Two-dimensional He₂³⁺ at a bond length of 0.6 in a trap, odd in z: finding a lower bound with a short, complete proof

An electron moves in the xz plane around two fixed nuclei on the z axis: A, of charge 2, at z = −0.3, and B, of charge 2, at z = 0.3. Its distances are a from A, b from B and r from the origin. A harmonic trap of frequency 5 is centred on the origin. E is the lowest level that is odd in z. In atomic units, without the constant Coulomb energy between A and B,
  H = −∇²/2 + V, with V = −2/a − 2/b + 25r²/2.
A large variational calculation gives E ≈ −6.3096 (computed). The task is to prove a lower bound without a basis set.

Use the elliptic coordinates λ = 5(a + b)/3 and μ = 5(a − b)/3, and let p = λ² − μ², so that λ ≥ 1, −1 ≤ μ ≤ 1 and V = 9(−1 + λ² + μ²)/8 − 40λ/(3p). The lowest state is unique and has no nodes beyond those that its symmetry forces, so it is χ times a function of λ and μ that is even in μ, where χ = z. As ∇²χ = 0, ∇²(χf) = χΔf, where Δf = ∇²f + 2∇χ·∇f/χ. Then
  |∇λ|² = 100(λ² − 1)/(9p), |∇μ|² = 100(1 − μ²)/(9p), ∇λ·∇μ = 0, Δλ = 100λ/(3p) − 200/(9λp), Δμ = 200/(9μp) − 100μ/(3p).

The local energy of φ = χ exp(−S) is
  W = Hφ/φ = V + ΔS/2 − |∇S|²/2.
For any state ψ of this form, integration by parts gives ⟨ψ|H − W|ψ⟩ = ∫|∇ψ − ψ∇φ/φ|²/2 ≥ 0, so E ≥ inf W (Barta's inequality). Here S must be finite inside the region. It may have cusps, but no kink across a line, which would add a delta function to W. To be checked by hand, the proof must be short, so allow at most 20 terms in the numerator of W minus a constant, as one fraction in λ and μ. Limits are for ε → 0⁺. Proved bounds are rounded outwards.

A beam search adds simple terms to S one at a time, within that limit, with constants sized from the variational calculation. At each step it keeps up to three forms of S, judged by their gap to the computed E and the length of the numerator, and in all it tries about 70. The steps below retrace the start of the winning form, and show in hindsight that all but the last fall short of the final bound. Each new term is compared with others that are picked afterwards, from those that do clearly worse, or from the best few of those that are too long for the search.

Start with S = αλ, for which
  W = −100α/(9λp) − 50α²(λ² − 1)/(9p) + 9(−1 + λ² + μ²)/8 + 10(5α − 4)λ/(3p).
A search over simple configurations finds a few that bound inf W from above.
  At λ = 1, μ = 1 − ε (at B), εW tends to C₁ = 25α/9 − 20/3, which must not be negative.
  At λ = 2, μ = 1 (on the axis, 0.30 from B), W is W₁ = −50α²/9 + 250α/27 − 79/18.
So inf W ≤ W₁ + 4C₁ = −50α²/9 + 550α/27 − 559/18 = −1003/81 − 25(6α − 11)²/162. Whatever the coefficients, that is at most −12.3.

Some candidates for a term βf, with all the coefficients optimized (computed):
  f | terms in the numerator | best β | inf W
  1/(3 + λ + μ) + 1/(3 + λ − μ) | 53 | −4.5 | −7.5
  μ²/(1 + μ²) | 27 | −0.32 | −11.4
  μ² | 7 | −0.18 | −8.0
  μ⁴/λ² | 15 | −0.079 | −8.6
Another candidate within the limit, μ²/λ², does better at this step. But the winning form has f = μ², for which Δf = 200(3 − 4μ²)/(9p), so that S = αλ + βμ² and
  W = −100α/(9λp) + 100β(1 − μ²)/(9p) + 200β/(9p) − 50α²(λ² − 1)/(9p) + 9(−1 + λ² + μ²)/8 + 10(5α − 4)λ/(3p) − 100βμ²/(3p) − 200β²μ²(1 − μ²)/(9p).
A search over simple configurations finds a few that bound inf W from above.
  At λ = 1, μ = 1 − ε (at B), εW tends to C₁ = 25α/9 − 50β/9 − 20/3, which must not be negative.
  At λ = 1, μ = 0 (between A and B, in the midplane), W is W₁ = 50α/9 + 100β/3 − 40/3.
  At λ = 2, μ = 1 (on the axis, 0.30 from B), W is W₂ = −50α²/9 + 250α/27 − 100β/27 − 79/18.
So inf W ≤ 2W₁/5 + 3W₂/5 + 2C₁ = −10α²/3 + 40α/3 − 213/10 = −239/30 − 10(α − 2)²/3. Whatever the coefficients, that is at most −7.9.

Some candidates for a term γf, with all the coefficients optimized (computed):
  f | terms in the numerator | best γ | inf W
  1/λ² | 10 | −0.13 | −6.60
  μ²/(1 + μ²) | 27 | 0.014 | −7.94
  μ²/λ² | 14 | −0.11 | −7.40
  ln(1 + λ² − μ²) | 24 | 0.013 | −7.91
The winning form has f = 1/λ², for which Δf = −200/(9λ⁴p), so that S = αλ + βμ² + γ/λ².
The winning form has one more term, μ⁴, which raises inf W to about −6.49 (computed). But no short proof is found beyond this step, so stop here.
This step's optimum has α ≈ 1.86, β ≈ −0.148 and γ ≈ −0.128. To leave room to round the coefficients, aim for E ≥ −6.63. No short proof of that is found, nor of E ≥ −6.7, so settle for E ≥ −6.8.

Round the coefficients to fractions one at a time, optimizing the rest again. Repeat with larger denominators, and keep the shortest proof found. With S = 1.875λ − 0.15μ² − 0.125/λ²,
  p(V + 6.8) = −40λ/3 + 227λ²/40 + 9λ⁴/8 − 227μ²/40 − 9μ⁴/8
  pΔS/2 = 25/(18λ⁴) − 125/(6λ) + 125λ/4 + 20μ²/3 − 5
  p|∇S|²/2 = 50(1/(4λ³) + 15/8)²(λ² − 1)/9 + μ²(1 − μ²)/2
The variables separate, as p(W + 6.8) = F + G with
  F = 25/(18λ⁴) − 125/(6λ) + 215λ/12 + 227λ²/40 + 9λ⁴/8 − 50(1/(4λ³) + 15/8)²(λ² − 1)/9
  G = −5 + 59μ²/120 − 5μ⁴/8
Numerically, F is lowest near λ = 1.74, at 5.216, and G near μ = 1.00, at −5.133. As p > 0, it is enough to prove F ≥ 5.17 and G ≥ −5.17.
Clearing the denominators of F,
  N = 7200λ⁶(F − 5.17) = 2500 + 7500λ² + 37500λ³ − 187500λ⁵ + 103401λ⁶ + 129000λ⁷ − 99765λ⁸ + 8100λ¹⁰
Put λ = 1 + v, with v ≥ 0. Then
  N = 736 − 3714v + 76095v² + 130680v³ − 154035v⁴ − 403734v⁵ − 86019v⁶ + 302880v⁷ + 264735v⁸ + 81000v⁹ + 8100v¹⁰
Rounding each coefficient down gives N ≥ 4Q, where
  Q = 184 − 930v + 19000v² + 32500v³ − 38750v⁴ − 101000v⁵ − 21525v⁶ + 75500v⁷ + 66000v⁸ + 20250v⁹ + 2025v¹⁰
    Its terms come closest to cancelling near v = 0.76, so try simple squares, including some that are small there, and choose among them by linear programming:
    = 40v²(3 − 5v²)²(47 + 90v) + 500v⁴(1 − 2v²)²(34 + 9v) + 5(1 − 3v + 2v²)²(31 + 40v⁵) + 29 + 65v² + 1960v³ + 30v⁴ + 2300v⁵ + 675v⁶ + 900v⁷ + 400v⁸ + 1450v⁹ + 2025v¹⁰
Clearing the denominators of G,
  M = 600(5.17 + G) = 102 + 295μ² − 375μ⁴
Using the symmetry, take 0 ≤ μ ≤ 1. Then
  M = 102(1 − μ²)² + 499μ²(1 − μ²) + 22μ⁴
In the final forms, every term is a product of squares and of factors that are nonnegative in the allowed ranges, so W ≥ −6.8 everywhere, and E ≥ −6.8.